Where are the electrons of Cf²²⁺?

The californium ion Cf²²⁺ has 76 electrons and a fixed nucleus, with H = Σᵢ(−½∇ᵢ² − 98/rᵢ) + W (continuum, nonrelativistic, atomic units), where W sums 1/rᵢⱼ over 2850 pairs. Let n count the electrons within R of the nucleus. Bound ⟨n⟩ in an exact ground state, of energy E, for R = 0.02, 0.069, 0.18, 0.5 and 1 bohr.

Bounds are rounded outwards (lower ones down, upper ones up). The gap and percentages come from the printed numbers.

The Hartree–Fock determinant [Xe] 4f¹⁴ 5d⁸ ³F gives E ≤ −29653. So for any number t, a lower bound L on H + tn gives, in the ground state, t⟨n⟩ ≥ L − E ≥ L + 29653. Smearing the 76 electrons to Gaussians of width s lowers their repulsion, and their difference from a screening charge (charges q shaped like exp(−r²/a²)) has a positive Coulomb energy. Dropping that square gives Onsager's inequality W ≥ Σᵢu(rᵢ) − D, with u(r) = maxₛ[Σq erf(r/√(a² + s²))/r − 1/(√(2π)s)] and D = ΣΣqq′/√(π(a² + a′²)). That leaves independent electrons, whose lowest levels we add up. At t = 0, (q, a) = (3.3, 0.02), (13.2, 0.071), (32.5, 0.21), (26.7, 0.51) gives D ≤ 9926.64 (the unrounded sum of self-energies near 217, 979, 2007, 558 and cross terms near 666, 574, 195, 2184, 772, 1775). At a few radii, with one term for each Gaussian and the smeared electron's self-energy last, adding the terms as rounded:

r | best s | u(r) | screened charge 98 − ru
0.01 | 0.011 | 153 + 206 + 174 + 59 − 36 = 556 | 92.4
0.03 | 0.016 | 99 + 194 + 173 + 59 − 25 = 500 | 83.0
0.1 | 0.035 | 33.0 + 122.2 + 160.4 + 58.2 − 11.4 = 362.4 | 61.8
0.3 | 0.083 | 11.0 + 44.0 + 101.8 + 52.4 − 4.8 = 204.4 | 36.7
1 | 0.34 | 3.30 + 13.20 + 32.49 + 26.14 − 1.17 = 73.96 | 24.0

Lower bounds on the filled levels of −½∇² − 98/r + u are 1s² −4261.17, 2s² −770.73, 2p⁶ −749.83, 3s² −215.24, 3p⁶ −204.48, 3d¹⁰ −183.87, 4s² −71.34, 4p⁶ −66.15, 4d¹⁰ −56.29, 4f¹⁴ −42.56, 5s² −29.85, 5p⁶ −27.60, 5d⁸ −23.50, so E ≥ −20170.46 − 9926.64 ≥ −30098. That gap, 445 or 1.5% of the upper bound's size, gets divided by t, so t can't be small, while a large t distorts the atom.

The term tn is a barrier of radius R for t > 0, which bounds the count from below, and a well for t < 0, which bounds it from above. The screening is refitted each time. The table has the best t tried from a round series, and, if that gives information, a smaller and a larger one.

R | t | L | count
0.02 | 1000 | −28229 | ≥ 1.4
0.02 | 2000 | −26555 | ≥ 1.5
0.02 | 5000 | −23005 | ≥ 1.3
0.02 | −1000 | −32172 | ≤ 2.6
0.02 | −2000 | −34485 | ≤ 2.5
0.02 | −5000 | −43640 | ≤ 2.8
0.069 | 200 | −28176 | ≥ 7.3
0.069 | 500 | −25663 | ≥ 7.9
0.069 | 1000 | −22736 | ≥ 6.9
0.069 | −150 | −31675 | ≤ 13.5
0.069 | −300 | −33384 | ≤ 12.5
0.069 | −700 | −38717 | ≤ 13.0
0.18 | 70 | −28194 | ≥ 20.8
0.18 | 150 | −26232 | ≥ 22.8
0.18 | 300 | −23498 | ≥ 20.5
0.18 | −70 | −32197 | ≤ 36.4
0.18 | −150 | −34919 | ≤ 35.2
0.18 | −300 | −40930 | ≤ 37.6
0.5 | 20 | −28911 | ≥ 37.1
0.5 | 50 | −27304 | ≥ 46.9
0.5 | 100 | −25268 | ≥ 43.8
0.5 | −30 | −31978 | ≤ 77.5 (no information)
0.5 | −70 | −34724 | ≤ 72.5
0.5 | −150 | −40669 | ≤ 73.5
1 | 20 | −28669 | ≥ 49.2
1 | 50 | −26843 | ≥ 56.2
1 | 100 | −24441 | ≥ 52.1
1 | −700 | −83269 | ≤ 76.6 (no information)

For the barrier of height 150 and radius 0.18, (q, a) = (2.8, 0.019), (10.4, 0.063), (34.8, 0.24), (27.5, 0.55) gives D ≤ 8553.36 and, per electron, the lower bounds 1s² −4166.38, 2s² −666.22, 2p⁶ −647.37, 3s² −159.40, 3p⁶ −142.68, 3d¹⁰ −108.01, 4s² −60.84, 4p⁶ −55.29, 4d¹⁰ −45.36, 4f¹⁴ −42.06, 5s² −27.37, 5p⁶ −25.18, 5d⁸ −21.46, so H + tn ≥ −17677.76 − 8553.36 ≥ −26232. Hence ⟨n⟩ ≥ (−26232 + 29653)/150 ≥ 22.8. Keeping the screening of t = 0 would give only 21.7.

For the well of depth 150 and radius 0.18, (q, a) = (2.7, 0.018), (9.1, 0.059), (37.4, 0.15), (26.5, 0.47) gives D ≤ 11636.86 and, per electron, the lower bounds 1s² −4356.73, 2s² −871.66, 2p⁶ −849.43, 3s² −295.99, 3p⁶ −290.70, 3d¹⁰ −279.69, 4s² −74.52, 4f¹⁴ −71.51, 4p⁶ −68.91, 4d¹⁰ −60.19, 5s² −30.52, 5p⁶ −28.30, 5d⁸ −24.89, so H + tn ≥ −23281.94 − 11636.86 ≥ −34919. Hence ⟨n⟩ ≤ (−34919 + 29653)/(−150) ≤ 35.2. Keeping the screening of t = 0 would give only 36.4.

Taking the best rows, and that the count lies between 0 and 76:

R | subshells with ⟨r⟩ < R | determinant's count | certified count | enclosed charge 98 − ⟨n⟩
0.02 | 1s | 2.0 | 1.5 to 2.5 | 95.5 to 96.5
0.069 | 1s 2s 2p | 10.0 | 7.9 to 12.5 | 85.5 to 90.1
0.18 | 1s 2s 2p 3s 3p 3d | 28.1 | 22.8 to 35.2 | 62.8 to 75.2
0.5 | 1s 2s 2p 3s 3p 3d 4s 4p 4d 4f | 60.1 | 46.9 to 72.5 | 25.5 to 51.1
1 | 1s 2s 2p 3s 3p 3d 4s 4p 4d 4f 5s 5p 5d | 74.7 | 56.2 to 76.0 | 22.0 to 41.8

The intervals span 50%, 46%, 44%, 43% and 27% of the determinant's counts. On average at most 19.8 electrons lie beyond 1 bohr.